A band-filling lower bound for the Hubbard model on the checkerboard lattice at n = 1/2

Spin-½ electrons move on an infinite two-dimensional lattice with sites A and B in each cell. Each cell's bonds, with the far end's cell offset in brackets, are of two types:
  α (sides): A–B, A–B(1,0), B–A(0,1), A–B(1,−1)
  β (diagonals): A–A(1,0), B–B(0,1)
Each site has six bonds.

  H = −Σ_bonds t T_ij + Σ_sites U d_i,

with T_ij = Σ_σ (c†_iσ c_jσ + h.c.), n_i = n_i↑ + n_i↓ and d_i = n_i↑ n_i↓. Here t = 1 and U = 3. There are n = 1/2 electrons per site, or 1 per cell, and e is the ground-state energy per site. How well does Pauli's principle for the Hubbard operators bound e?

Bounds are rounded outwards (lower ones down, upper ones up). Gaps and percentages come from the printed numbers.

All sites are equivalent, so a ground state averaged over lattice symmetries and spin rotations has ⟨n_iσ⟩ = 1/4. Split c_σ into ξ_σ = c_σ(1 − n_−σ) and η_σ = c_σ n_−σ. Their mean anticommutators are 3/4 and 1/4, with no cross term. On a site Σ_σ η†η = 2d and ξ†η = 0, so for any μ and λ, H − μN is a quadratic form in (ξ, η). Each level ε of the hopping matrix gives it the block [[ε − μ, ε − λ], [ε − λ, ε − μ + 1.5]]. Since 0 ≤ A†A ≤ {A, A†} for any sum A of these operators, the matching block of occupations lies between 0 and diag(3/4, 1/4). Its least energy f is the sum of the negative eigenvalues of that diagonal matrix times the form's block. They solve E² − τE + D = 0, with τ the product's trace and D its determinant. With both spins,
  e ≥ 0.5μ + 2 avg f(ε),
where avg is the mean over the levels.

At wave vector k the levels solve ε² + (2 cos k₁ + 2 cos k₂)ε − 4 − 4 cos k₁ − 4 cos k₂ = 0. Let w sum the products of t over the walks of j steps from A to each site. By j:
    1: 1 on A(−1,0), B(0,−1), B, B(1,−1), A(1,0), B(1,0). Σw² = 6.
    2: 6 on A; 2 on 8 sites; 1 on 14 sites. Σw² = 82.
    3: 14 on 4 sites; 13 on A(−1,0), A(1,0); 12 on A; 8 on A(0,−1), A(0,1); 6 on 4 sites; 5 on 8 sites; 4 on A(−2,0), A(2,0); 2 on 10 sites; 1 on 14 sites. Σw² = 1824.
    4: 82 on A; 58 on 4 sites; 54 on A(−1,0), A(1,0); 50 on A(0,−1), A(0,1); 36 on 4 sites; 32 on 8 sites; 26 on A(−2,0), A(2,0); 14 on 10 sites; 10 on 4 sites; 8 on 8 sites; 6 on A(−3,0), A(3,0); 3 on 16 sites; 2 on A(0,−3), A(0,3); 1 on 14 sites. Σw² = 48850.
    5: 340 on A; 312 on 4 sites; 288 on A(−1,0), A(1,0); 252 on A(0,−1), A(0,1); 200 on 4 sites; 176 on 8 sites; 140 on A(−2,0), A(2,0); 100 on A(0,−2), A(0,2); 98 on 4 sites; 96 on 4 sites; 74 on 4 sites; 60 on 8 sites; 45 on A(−3,0), A(3,0); 30 on 4 sites; 28 on 8 sites; 26 on 4 sites; 20 on A(0,−3), A(0,3); 14 on 4 sites; 11 on 8 sites; 8 on A(−4,0), A(4,0); 6 on 8 sites; 4 on 16 sites; 2 on A(0,−4), A(0,4); 1 on 14 sites. Σw² = 1410736.
The moment M_j = avg ε^j is (−1)^j w at the start, and M_2j = Σw². These and longer walks give M_1 = 0, M_2 = 6, M_3 = −12, M_4 = 82, M_5 = −340, M_6 = 1824, M_7 = −9184 and M_8 = 48850.

A site's |t| add up to 6, so x = ε/6 lies in [−1, 1], and any polynomial p(x) ≤ f there gives a bound. It suffices that p ≤ 0, p ≤ τ and p² − τp + D ≥ 0, which exact root isolation confirms. The mean of x^j is M_j/6^j, shown rounded where it is long.
  μ = −1.1, λ = −1.7: τ = ε + 1.475, D = 0.05625ε − 0.005625, p = −3.181x² + 1.528x − 0.184, and −0.55 + 2(−0.184 − 3.181 × 1/6) gives e ≥ −1.9784.
  μ = −2.2, λ = −2.9: τ = ε + 2.575, D = 0.01875ε − 0.050625, p = −1.177x⁴ + 1.903x³ − 1.099x² + 0.285x − 0.034, and −1.1 + 2(−0.034 − 1.099 × 1/6 + 1.903 × (−1/18) − 1.177 × 41/648) gives e ≥ −1.8948.
  μ = −1.7, λ = −2.3: τ = ε + 2.075, D = 0.05625ε + 0.028125, p = −16.402x⁶ − 30.314x⁵ − 6.711x⁴ + 11.298x³ − 0.316x² − 0.372x − 0.03, and −0.85 + 2(−0.03 − 0.316 × 1/6 + 11.298 × (−1/18) − 6.711 × 41/648 − 30.314 × (−0.043724) − 16.402 × 19/486) gives e ≥ −1.7515.
For the last, with each entry rounded from its exact value:
ε | τ | D | roots | f | p
−6 | −3.925 | −0.309 | −4.002, 0.077 | −4.002 | −4.071
−4.5 | −2.425 | −0.225 | −2.514, 0.089 | −2.514 | −2.544
−3 | −0.925 | −0.141 | −1.058, 0.133 | −1.058 | −1.064
−1.5 | 0.575 | −0.056 | −0.085, 0.660 | −0.085 | −0.134
0 | 2.075 | 0.028 | 0.014, 2.061 | 0 | −0.030
1.5 | 3.575 | 0.113 | 0.032, 3.543 | 0 | −0.026
3 | 5.075 | 0.197 | 0.039, 5.036 | 0 | −0.506
4.5 | 6.575 | 0.281 | 0.043, 6.532 | 0 | −7.957
6 | 8.075 | 0.366 | 0.046, 8.029 | 0 | −42.847

Upper bounds come from trial states. Uncorrelated sites, filled at random so as to minimize just the on-site terms, have energy 0. A Hartree–Fock state with no appreciable local spins and about equal densities on all sites gives e ≤ −1.6229. Separate strips holding 7/9 of the bonds, in matrix-product states of bond dimension 50, give e ≤ −1.4093. A gap is the distance from a lower bound to −1.6229, relative to the energy 1.6229 gained over the uncorrelated sites.

Higher degrees use longer walks:
highest degree allowed | μ | λ | lower bound | gap | seconds
2 | −1.1 | −1.7 | −1.9784 | 22% | 0.3
4 | −2.2 | −2.9 | −1.8948 | 17% | 0.3
6 | −1.7 | −2.3 | −1.7515 | 7.9% | 0.3
8 | −1.63 | −2.2 | −1.7464 | 7.6% | 0.3
12 | −1.72 | −2.26 | −1.7262 | 6.4% | 0.5
16 | −1.72 | −2.35 | −1.7211 | 6.1% | 0.6
24 | −1.71 | −2.32 | −1.7181 | 5.9% | 1

Bounding the two parts of H separately gives −1.8222 for the free band (at degree 24) and 0 for the on-site term, a gap of 12%. The table's last row closes 52% of that. With λ = μ, so that no multiple of ξ†η = 0 is added to H − μ Σ c†c, degree 24 gives −1.7857 in place of −1.7181.

Anderson's bound instead spreads one cell of H − μN over equivalent terms of an operator h on the sites A01 B01 A02 B10 A11 B11, numbered from 1, and takes its lowest level over all particle numbers. Sites are named by position, so B10 is site B of cell (1,0). The best weights, at μ = −1.21, round to
  h = −1.86(T_12 + T_36)/2 − 1.99(T_14 + T_56)/2 + 0.05 T_16 − 0.53 T_23 + 0.33 T_45 − 2(T_15 + T_46)/2 + 3.85(d_1 + d_6)/2 + 0.42(d_2 + d_3)/2 + 1.73(d_4 + d_5)/2 + 1.34(n_1 + n_6)/2 + 0.67(n_2 + n_3)/2 + 0.41(n_4 + n_5)/2.
With 0, 1, 2, … electrons the lowest levels are about 0.00, −1.67, −3.147, −3.149, −3.144, −3.112, −2.90, −2.60, −2.02, 0.13, 2.67, 6.59, 10.84. The proved minimum gives e ≥ [−3.1490 − 1.21]/2 = −2.1795. A separate certificate, not shown, has less rounded coefficients, and its own minimum over all particle numbers gives −2.1789.
Below, U varies, and new upper bounds are from mean-field states.
U | separate parts | degree 24 | cluster | upper bound
0.75 | −1.8222 | −1.7851 | −2.2797 | −1.7636
1.5 | −1.8222 | −1.7540 | −2.2423 | −1.7167
3 | −1.8222 | −1.7181 | −2.1789 | −1.6229
6 | −1.8222 | −1.6814 | −2.0827 | −1.4355
12 | −1.8222 | −1.6473 | −1.9637 | −1.1498
The cluster never beats the degree-24 bound here.

Result: −1.7181 ≤ e ≤ −1.6229, a gap of 5.9%. The lower bound comes from band filling at degree 24, by a separate certificate that is not shown.